Rydberg blockade on a 13-site patch of the square lattice, at detuning Δ = 0

13 atoms sit on a square grid of spacing 1 (dots are empty):
  .  1  .  .  .
  .  2  3  4  5
  .  6  7  8  .
  9 10 11 12  .
  .  .  . 13  .
A radius of 1.2 blockades 16 pairs: 1–2, 2–3, 2–6, 3–4, 3–7, 4–5, 4–8, 6–7, 6–10, 7–8, 7–11, 8–12, 9–10, 10–11, 11–12, 12–13. No such pair may be doubly excited. In units of half the Rabi frequency, H = −Σ σˣᵢ − Δk on the allowed configurations, where k counts excited atoms and Δ = 0. Bound the lowest energy E₀.

Bounds, including those on Hψ/ψ, ⟨k⟩ and the cliques' levels, are rounded outwards (lower ones down, upper ones up). Widths come from the printed bounds.

Keeping the blockade only inside the cliques {1,2}, {3,7}, {4,5}, {6}, {8}, {9,10}, {11}, {12,13} enlarges the space, which can only lower the energy. Each clique is then a superatom whose drive grows as √size, with lowest level −√2 > −1.415 and −√1 = −1, so E₀ ≥ −5×1.415 − 3×1 = −10.075.

Off-diagonal elements are ≤ 0, so E₀ ≥ min Hψ/ψ for any ψ > 0 (Barta). The N(k) configurations with k excitations leave at most F(k) atoms free to be excited. Take ψ = 0.78ᵏ. Then Hψ/ψ (last column) is lowest for an excited set that leaves the most free:
k | N | such a set | its free atoms | F | −k/0.78 − 0.78F ≥
0 | 1 | {} | {1…13} | 13 | −10.14
1 | 13 | {1} | {3…13} | 11 | −9.87
2 | 62 | {1,5} | {3,6…13} | 9 | −9.59
3 | 140 | {1,3,5} | {6,8…13} | 7 | −9.31
4 | 161 | {1,3,5,6} | {8,9,11,12,13} | 5 | −9.03
5 | 96 | {1,3,5,6,9} | {8,11,12,13} | 4 | −9.54
6 | 32 | {1,3,5,6,8,9} | {11,13} | 2 | −9.26
7 | 8 | {1,3,5,6,8,9,11} | {13} | 1 | −9.76
8 | 1 | {1,3,5,6,8,9,11,13} | {} | 0 | −10.26
So this ψ gives E₀ ≥ −10.26. From above, ψ = 0.7ᵏ weights the rows by N×0.49ᵏ ≈ 1, 6.37, 14.9, 16.5, 9.28, 2.71, 0.443, 0.0543, 0.00332. The unrounded weights give ⟨k⟩ ≥ 2.7196, so E₀ ≤ −(2/0.7)⟨k⟩ ≤ −7.77.

Now let ψ be any function of k. Barta gives E₀ ≥ −9.35 if every ratio r(k) = ψ(k+1)/ψ(k) has F(k)r(k) ≤ 9.35 − k/r(k−1). Rounding each down:
  r(0) = 9.35/13 → 0.7192
  r(1) = (9.35 − 1/0.7192)/11 → 0.7235
  r(2) = (9.35 − 2/0.7235)/9 → 0.7317
  r(3) = (9.35 − 3/0.7317)/7 → 0.7499
  r(4) = (9.35 − 4/0.7499)/5 → 0.8031
  r(5) = (9.35 − 5/0.8031)/4 → 0.781
  r(6) = (9.35 − 6/0.781)/2 → 0.8337
  r(7) = (9.35 − 7/0.8337)/1 → 0.9536
and finally 9.35 − 8/0.9536 ≈ 0.96 ≥ 0. This is a tridiagonal eigenproblem with squared off-diagonals (k+1)F(k) = 13, 22, 27, 28, 25, 24, 14, 8. Rayleigh's upper bound replaces F(k) by its mean (k+1)N(k+1)/N(k), giving 13, 2²×62/13 ≈ 19.1, 3²×140/62 ≈ 20.3, 4²×161/140 ≈ 18.4, 5²×96/161 ≈ 14.9, 6²×32/96 ≈ 12.0, 7²×8/32 ≈ 12.3, 8²×1/8 ≈ 8.00.

Or each excited atom brings its own factor:
atoms | neighbours | factor | true occupation ≈
1, 5, 9, 13 | 1: {2} | 0.85 | 0.45
2, 4, 10, 12 | 2: {1,3,6} | 0.53 | 0.03
3, 6, 8, 11 | 3: {2,4,7} | 0.85 | 0.40
7 | 7: {3,6,8,11} | 0.53 | 0.02
Of the 514 configurations, none is worse than the first of these three:
  none excited, all free: −8×0.85 − 5×0.53 ≥ −9.450
  {2,4,7,10,12} excited, none free: −5/0.53 ≥ −9.434
  {1,3,5,6,8,9,11,13} excited, none free: −8/0.85 ≥ −9.412
So E₀ ≥ −9.450, against −10.26 with one factor.

Barta's and Rayleigh's bounds, each optimized separately, with parameters counted after symmetry and widths relative to the 8.2482 that driving provably gains:
  ψ(k), from the two tridiagonal eigenvalues (8 parameters): [−9.3483, −7.8147], 19%
  a factor per excited atom (4 parameters): [−9.4340, −8.2303], 15%
  × a function of k (11 parameters): [−8.8144, −8.2357], 7.0%
  × a factor per free atom (14 parameters): [−8.3554, −8.2469], 1.3%
  × pair factors at distance 2 in the blockade graph (19 parameters): [−8.3012, −8.2472], 0.65%
  eigenvector (all 514 configurations): [−8.2483, −8.2482]

Elsewhere ψ(k) gives [−2.93, −2.76] at Δ = −4, [−19.61, −18.97] at Δ = 2 and [−160.40, −160.39] at Δ = 20. For large Δ the ends approach −8Δ − 8/Δ and −8Δ − 8.00/Δ.